The fourth electron miniband of an InGaAs-based superlattice with seven layers in 26 nm

At zero in-plane momentum, an electron's envelope u(z) has H = −(d/dz) p (d/dz) + V, with p = (38.1/m) meV nm² for a relative mass m. These model layers repeat without end:

layer | material | d (nm) | V (meV) | m
1 | In0.52Al0.48As | 2.5 | 520 | 0.075
2 | In0.53Ga0.47As | 6 | 0 | 0.043
3 | InP | 2.5 | 240 | 0.08
4 | In0.52Al0.48As | 2.5 | 520 | 0.075
5 | InP | 4 | 240 | 0.08
6 | In0.52Al0.48As | 2.5 | 520 | 0.075
7 | In0.53Ga0.47As | 6 | 0 | 0.043

Enclose miniband 4 for all Bloch vectors, in meV.

All bounds are rounded outwards (lower ones down, upper ones up). Widths, gaps and percentages come from the printed bounds.

A free (Neumann) cut lets u jump, so it can only lower the levels. A hard (Dirichlet) one forces u = 0, and can only raise them. Neither leaves any dependence on the Bloch vector. Cutting all seven interfaces leaves boxes with levels V + p(jπ/d)², from j = 0 if free and j = 1 if hard. Here p ≈ 508.0, 886.0, 476.3, 508.0, 476.3, 508.0, 886.0 and pπ²/d² ≈ 802.2, 242.9, 752.1, 802.2, 293.8, 802.2, 242.9. Rounded outwards, the free levels start 0, 0, 240, 240, 242 and the hard ones 243, 243, 534, 972, 972.

Cutting through the middles of layers 1, 4 and 6 leaves three wells.

between layers | lowest free levels ≥ | lowest hard levels ≤
1 and 4 | 78.9, 306.3, 492.6 | 88.9, 354.6, 639.1
4 and 6 | 319.9, 526.0 | 376.2, 768.1
6 and 1 | 87.5, 350.2 | 111.3, 461.0

Sorted, these put miniband 4 in [319.9, 376.2] and miniband 5 above 350.2, which doesn't separate them.

Each level is certified by a count. A layer's solution with end values u and w gives ⟨H − E⟩ = a(u² + w²) − 2buw, where q = √(|E − V|/p), a = pq cot qd and b = pq/sin qd (hyperbolic if E < V). Adding these forms gives an exact Schur complement, a cyclic matrix in which neighbouring interfaces couple by −b (the last by +b if u is antiperiodic). So the levels below E number Σ ⌊qd/π⌋, over layers with E > V, plus that matrix's negative pivots (Wittrick–Williams).

By Floquet theory the bottom of miniband 4 is the fourth antiperiodic level. At E = 339.2, with p and q unrounded in the later columns:

layer | E − V | q | qd | a | b
1 | −180.8 | 0.5966 | 1.491 | 335.40 | 143.68
2 | 339.2 | 0.6187 | 3.712 | 853.85 | −1014.69
3 | 99.2 | 0.4564 | 1.141 | 99.64 | 239.11
4 | −180.8 | 0.5966 | 1.491 | 335.40 | 143.68
5 | 99.2 | 0.4564 | 1.826 | −56.61 | 224.61
6 | −180.8 | 0.5966 | 1.491 | 335.40 | 143.68
7 | 339.2 | 0.6187 | 3.712 | 853.85 | −1014.69

From the interface before layer 1, the diagonal is 1189.25, 1189.25, 953.49, 435.04, 278.79, 278.79, 1189.25 and the corner entry −1014.69. These rounded entries have pivots 1189, 1172, 74.9, −328, 342, 131, 2.1, of the same signs as the exact ones, so the count is 2 + 1 = 3 and the bottom is above 339.2.

The top of miniband 4 is the fourth periodic level. At E = 349.6:

layer | E − V | q | qd | a | b
1 | −170.4 | 0.5792 | 1.448 | 328.63 | 146.41
2 | 349.6 | 0.6281 | 3.769 | 767.76 | −948.27
3 | 109.6 | 0.4797 | 1.199 | 89.01 | 245.19
4 | −170.4 | 0.5792 | 1.448 | 328.63 | 146.41
5 | 109.6 | 0.4797 | 1.919 | −82.90 | 243.04
6 | −170.4 | 0.5792 | 1.448 | 328.63 | 146.41
7 | 349.6 | 0.6281 | 3.769 | 767.76 | −948.27

From the interface before layer 1, the diagonal is 1096.39, 1096.39, 856.77, 417.64, 245.73, 245.73, 1096.39 and the corner entry 948.27. These rounded entries have pivots 1096, 1077, 21.7, −2350, 255, 14.0, −28.7, of the same signs as the exact ones, so the count is 2 + 2 = 4 and the top is below 349.6.

Bisecting on the same count gives the levels for each choice of cut:

cut at | bottom ≥ | top ≤ | excess over the last row's width | time
every interface | 240 | 972 | 7035% | –
every barrier | 319.9 | 376.2 | 449% | 0.5 s
middle of layer 1 only | 338.4 | 354.5 | 57% | 82 ms on average
middle of layer 2 only | 338.4 | 368.7 | 195% | –
middle of layer 3 only | 334.6 | 378.5 | 328% | –
middle of layer 4 only | 330.1 | 354.4 | 137% | –
middle of layer 5 only | 337.8 | 396.0 | 467% | –
middle of layer 6 only | 334.6 | 359.9 | 147% | –
middle of layer 7 only | 324.9 | 399.7 | 629% | –
no cut | 339.25 | 349.51 | – | 82 ms

The free cut in layer 4 loses about 9.2 at the bottom. Adding γu² just after it and subtracting γu² just before it changes nothing in the uncut crystal, but makes the bound 337.02 at γ = 160, 339.25 at γ = 330 and 334.66 at γ = 650 meV nm. These γ are chosen from the uncut crystal's edge state, as about half, once and twice its p(du/dz)/u ≈ 327 there.

With no cut, the bottom is also at most 339.26 and the top at least 349.50, so the width lies in [10.24, 10.26]. Miniband 3 ends in [322.45, 322.46], so the gap below lies in [16.79, 16.81]. Miniband 5 starts in [400.36, 400.37], so the gap above lies in [50.85, 50.87].